The first electron miniband of a GaAs/AlGaAs superlattice with three layers in 16 nm

At zero in-plane momentum, an electron's envelope u(z) has H = −(d/dz) p (d/dz) + V, with p = (38.1/m) meV nm² for a relative mass m. These model layers repeat without end:

layer | material | d (nm) | V (meV) | m
1 | Al0.2Ga0.8As | 3.5 | 165 | 0.084
2 | GaAs | 10 | 0 | 0.067
3 | Al0.1Ga0.9As | 2.5 | 85 | 0.075

Enclose miniband 1 for all Bloch vectors, in meV.

All bounds are rounded outwards (lower ones down, upper ones up). Widths, gaps and percentages come from the printed bounds.

A free (Neumann) cut lets u jump, so it can only lower the levels. A hard (Dirichlet) one forces u = 0, and can only raise them. Neither leaves any dependence on the Bloch vector. Cutting all three interfaces leaves boxes with levels V + p(jπ/d)², from j = 0 if free and j = 1 if hard. Here p ≈ 453.6, 568.7, 508 and pπ²/d² ≈ 365, 56.1, 802. Rounded outwards, the free levels start 0, 56 and the hard ones 57, 225.

Each level is certified by a count. A layer's solution with end values u and w gives ⟨H − E⟩ = a(u² + w²) − 2buw, where q = √(|E − V|/p), a = pq cot qd and b = pq/sin qd (hyperbolic if E < V). Adding these forms gives an exact Schur complement, a cyclic matrix in which neighbouring interfaces couple by −b (the last by +b if u is antiperiodic). So the levels below E number Σ ⌊qd/π⌋, over layers with E > V, plus that matrix's negative pivots (Wittrick–Williams).

By Floquet theory the bottom of miniband 1 is the first periodic level. At E = 23.9, with p and q unrounded in the later columns:

layer | E − V | q | qd | a | b
1 | −141.1 | 0.5578 | 1.952 | 263.39 | 73.31
2 | 23.9 | 0.2050 | 2.050 | −60.59 | 131.38
3 | −61.1 | 0.3468 | 0.867 | 251.73 | 179.81

From the interface before layer 1, the diagonal is 515.12, 202.80, 191.14 and the corner entry −179.81. These rounded entries have pivots 515, 192, 0.29, of the same signs as the exact ones, so the count is 0 + 0 = 0 and the bottom is above 23.9.

The top of miniband 1 is the first antiperiodic level. At E = 27.2:

layer | E − V | q | qd | a | b
1 | −137.8 | 0.5512 | 1.929 | 260.78 | 74.20
2 | 27.2 | 0.2187 | 2.187 | −88.09 | 152.40
3 | −57.8 | 0.3373 | 0.843 | 249.23 | 180.98

From the interface before layer 1, the diagonal is 510.01, 172.69, 161.14 and the corner entry 180.98. These rounded entries have pivots 510, 162, −1.3, of the same signs as the exact ones, so the count is 0 + 1 = 1 and the top is below 27.2.

Bisecting on the same count gives the levels for each choice of cut:

cut at | bottom ≥ | top ≤ | excess over the last row's width | time
every interface | 0 | 57 | 1654% | –
middle of layer 1 only | 23.35 | 27.68 | 33% | 37 ms on average
middle of layer 2 only | 23.0 | 85.3 | 1817% | –
middle of layer 3 only | 18.8 | 31.4 | 288% | –
no cut | 23.91 | 27.16 | – | 34 ms

The free cut in layer 1 loses about 0.56 at the bottom. Adding γu² just after it and subtracting γu² just before it changes nothing in the uncut crystal, but makes the bound 23.76 at γ = 46, 23.91 at γ = 92 and 22.84 at γ = 180 meV nm. These γ are chosen from the uncut crystal's edge state, as about half, once and twice its p(du/dz)/u ≈ 92.3 there.

With no cut, the bottom is also at most 23.92 and the top at least 27.15, so the width lies in [3.23, 3.25]. Miniband 2 starts in [88.02, 88.03], so the gap above lies in [60.86, 60.88].